Slowest relaxation of a stirred mixture of 4 species

N particles react by
2A ⇌ B + D, k = 1 forward, 4 back
2A ⇌ 2C, k = 1 forward, 4 back
2A ⇌ 2D, k = 1 forward, 4 back
A + B ⇌ C + D, k = 1 forward, 2 back
2B ⇌ 2D, k = 1 forward, 1 back
B + D ⇌ C + D, k = 1 forward, 1 back
2C ⇌ C + D, k = 1 forward, 1 back
at rates k·nn′/N, or k·n(n − 1)/N for like reactants. Bound the master equation's least nonzero decay rate Δ, over all compositions, as N → ∞.

All bounds are rounded outwards (lower ones down, upper ones up). The percentage width comes from the printed bounds.

Write dp/dt = −Hp/N. Detailed balance holds at A:B:C:D = 2:1:1:1, so H is similar to a sum of positive terms hᵢⱼ, one for each pair of particles. Two particles: H = [[6,0,0,−4,−8,0,−8], [0,1,0,0,0,−2,0], [0,0,2,0,0,0,−2], [−2,0,0,5,0,−1,0], [−2,0,0,0,10,−1,0], [0,−1,0,−1,−2,4,0], [−2,0,−2,0,0,0,10]] on AA,AB,BB,BD,CC,CD,DD; and H = 0 on any other pair. So a pair term has norm at most 14.491.

Upper bounds. The fractions obey a′ = −6a² − ab + 8bd + 8c² + 2cd + 8d², b′ = a² − ab − 2b² − 5bd + 3cd + 2d², c′ = 2a² + ab + bd − 9c² − 2cd, d′ = 3a² + ab + 2b² − 4bd + c² − 3cd − 10d². Near an equilibrium, linear observables are eigenfunctions up to an error of order 1/√N, so each nonzero eigenvalue x of the linearized dynamics is at least Δ. Its matrix is minus the Jacobian. For example, by composition A:B:C:D,
2:1:1:1 has [[25,−6,−18,−26], [−3,11,−3,−2], [−9,−3,20,1], [−13,−2,1,27]]/5, x(25x³ − 415x² + 1975x − 2809) = 0, so Δ ≤ 2.7358.

Lower bounds. H² sums products of pair terms that coincide (≥ 0), share one particle (T) or are disjoint (R ≥ 0). If T + tR ≥ κH for n particles and some fixed t, averaging over the n-subsets of N particles gives T + tR(n − 3)/(N − 3) ≥ κH(N − 2)/(n − 2). For large N the left side is at most H², so Δ ≥ κ/(n − 2).

Lower bounds on Δ as n grows. Knabe's version uses only the n-particle gap ε and the pair term's norm, and the other columns are κ/(n − 2):
n | largest matrix | gap ε of H ≥ | Knabe (ε − 14.491)/(n − 2) | t = 0 | t = 1 | t = 100 | seconds
3 | 20 | 0.6664 | none | fails (≈ −5.6) | fails (≈ −5.6) | fails (≈ −5.6) | 0.02
4 | 35 | 2.611 | none | fails (≈ −2.7) | fails (≈ −1.8) | 0.892 | 0.03
5 | 56 | 4.762 | none | fails (≈ −1.1) | 0.126 | 2.693 | 0.04
7 | 120 | 10.63 | none | 0.113 | 1.60 | 2.718 | 0.08
10 | 286 | 23.18 | 1.08 | 0.605 | 2.10 | 2.7260 | 0.4

So 2.7260 ≤ Δ ≤ 2.7358, a width of 0.36% of the upper bound. A worst state (uncertified) at n = 10, t = 100 has mean composition 37:26:18:19%, against 40:20:20:20% for the best equilibrium above.